Forces and potentials from energy bounds for ¹Σ⁺ and ³Σ⁺ in LiHeH⁴⁺ (line, R = 1.25 bohr)

Two electrons move in the continuum around fixed nuclei: He, Li and H lie on a line in that order, with spacing R, where R = 1.25. In atomic units Ĥ = h₁ + h₂ + 1/r₁₂, with h = −∇²/2 − 2/r_He − 3/r_Li − 1/r_H. Energies omit the nuclear repulsion, 3/1.25 + 6/1.25 + 2/2.5 = 8. The point group is C∞v, of whose rotations about the z axis only multiples of 45° are used to sort the states. In each of the sectors ¹Σ⁺ (totally symmetric) and ³Σ⁺, the levels are E₀ ≤ E₁ ≤ …, with each multiplet counted once. What does an enclosure of E₀ prove about the exact state?

Bounds are rounded outwards (lower ones and ρ down, upper ones up), and the factor 2λ + 2c − s is rounded up. Relative widths come from the printed numbers.

Certified lower bounds on the levels of h include −6.940 (1σ), −4.515 (2σ), −3.093 (3σ) and −2.245 (4σ). Their sums bound the levels of Ĥ, as the repulsion is positive. Bazley's projection, 1/r₁₂ ≥ (Q r₁₂ Q)⁻¹ with Q spanned by the pairs of 21 orbitals, restores part of it:

sector | some low configurations without repulsion | Bazley's E₀ ≥ | Bazley's E₁ ≥
¹Σ⁺ | (1σ)² −13.880, 1σ 2σ −11.455, 1σ 3σ −10.033 | −12.345 | −10.505
³Σ⁺ | 1σ 2σ −11.455, 1σ 3σ −10.033, 1σ 4σ −9.185 | −10.694 | −9.332

A normalized ψ of K correlated Gaussians has λ = ⟨Ĥ⟩ and r = (Ĥ − λ)ψ. Even with half its kinetic energy, h is certified to stay above −12.2. So with T the electrons' kinetic energy and any s > 0, Ĥ + c ≥ (T + s)/2 for c = 24.4 + s/2. Given ρ ≤ E₁ and μ ≥ ⟨r|(Ĥ + c)⁻¹|r⟩, the weighted Temple inequality bounds λ − E₀ by ε = μ(ρ + c)/(ρ − λ). Where Bazley's bound on E₀ is closer, ε is the distance to that. The part χ of ψ orthogonal to the exact state lies above ρ and has ⟨χ|Ĥ − E₀|χ⟩ ≤ ε, so ‖χ‖² ≤ b = ε/(ρ − λ) and ⟨χ|T|χ⟩ ≤ τ = 2ε + (2λ + 2c − s)b. By hydrogen's inequality ⟨χ|1/r|χ⟩ ≤ ‖χ‖‖∇χ‖, its 1/r₁₂ is at most √(bτ), and its Σ1/r over both electrons twice that. For an operator A ≥ 0, √⟨A⟩ obeys the triangle inequality, so the exact mean lies between the two values (√⟨ψ|A|ψ⟩ ± √⟨χ|A|χ⟩)², once the larger is divided by 1 − b. Each step is rounded outwards, with μ covering the rounding of λ, and each ± has one more unit in its last digit for the rounding of the root before it.

¹Σ⁺ has ρ = −10.505, s = 5 and c = 26.9. Some smaller bases give:

K | λ | μ | ε | b | τ | √(T in ψ) ± √τ | exact T
32 | −12.2129 | 0.00341 | 0.0328 | 0.0193 | 0.537 | 2.675 ± 0.734 | [3.7, 11.9]
64 | −12.21419 | 0.000407 | 0.00391 | 0.00229 | 0.0637 | 2.675 ± 0.254 | [5.8, 8.6]
128 | −12.214337 | 3.25×10⁻⁵ | 0.000312 | 0.000183 | 0.00509 | 2.6748 ± 0.0715 | [6.77, 7.55]

At K = 256 (29 s), λ = −12.2143477 and μ = 3.52×10⁻⁶. Rounding up, ε = 0.0000338, b = 0.0000338/1.7093477 = 1.98×10⁻⁵, τ = 2·0.0000338 + 24.38·1.98×10⁻⁵ = 0.000551 and √(bτ) = 0.000105.

A | mean in ψ | its root ± √(bound in χ) | exact mean | relative width
T | 7.15469 | 2.6748 ± 0.0236 | [7.02, 7.29] | 3.8%
1/r₁₂ | 1.49583 | 1.2230 ± 0.0104 | [1.470, 1.522] | 3.5%
Σ1/r_He | 1.89262 | 1.3757 ± 0.0146 | [1.852, 1.933] | 4.3%
Σ1/r_Li | 5.18831 | 2.2778 ± 0.0146 | [5.12, 5.26] | 2.7%
Σ1/r_H | 1.51469 | 1.2307 ± 0.0146 | [1.478, 1.551] | 4.8%

³Σ⁺ has ρ = −9.332, s = 5 and c = 26.9. Some smaller bases give:

K | λ | μ | ε | b | τ | √(T in ψ) ± √τ | exact T
32 | −10.6686 | 0.00416 | 0.0254 | 0.0191 | 0.576 | 2.706 ± 0.760 | [3.7, 12.3]
64 | −10.67029 | 0.000472 | 0.00620 | 0.00464 | 0.140 | 2.706 ± 0.376 | [5.4, 9.6]
128 | −10.670464 | 4.24×10⁻⁵ | 0.000557 | 0.000417 | 0.0126 | 2.706 ± 0.114 | [6.7, 8.0]

At K = 256 (29 s), λ = −10.6704788 and μ = 4.75×10⁻⁶. Rounding up, ε = 0.0000624, b = 0.0000624/1.3384788 = 4.67×10⁻⁵, τ = 2·0.0000624 + 27.46·4.67×10⁻⁵ = 0.00141 and √(bτ) = 0.000257.

A | mean in ψ | its root ± √(bound in χ) | exact mean | relative width
T | 7.32009 | 2.7056 ± 0.0377 | [7.11, 7.53] | 5.7%
1/r₁₂ | 0.76116 | 0.8724 ± 0.0162 | [0.733, 0.790] | 7.5%
Σ1/r_He | 2.92737 | 1.7110 ± 0.0228 | [2.85, 3.01] | 5.5%
Σ1/r_Li | 3.87210 | 1.9678 ± 0.0228 | [3.78, 3.97] | 4.9%
Σ1/r_H | 1.28070 | 1.1317 ± 0.0228 | [1.22, 1.34] | 9.4%

The total energy E is E₀ ∈ [λ − ε, λ] plus the centres' own 8. The virial theorem gives the force on a uniform stretch, −R dE/dR = E + ⟨T⟩:

state | E | E + ⟨T⟩ | dE/dR | the frame tends to
¹Σ⁺ | [−4.2144, −4.2143] | [2.8056, 3.0757] | [−2.47, −2.24] | expand
³Σ⁺ | [−2.6706, −2.6704] | [4.4394, 4.8596] | [−3.89, −3.55] | expand

The exact means are ordered (with overlapping ones in braces) as follows.
T: {¹Σ⁺, ³Σ⁺}
1/r₁₂: ³Σ⁺ < ¹Σ⁺
Σ1/r_He: ¹Σ⁺ < ³Σ⁺
Σ1/r_Li: ³Σ⁺ < ¹Σ⁺
Σ1/r_H: ³Σ⁺ < ¹Σ⁺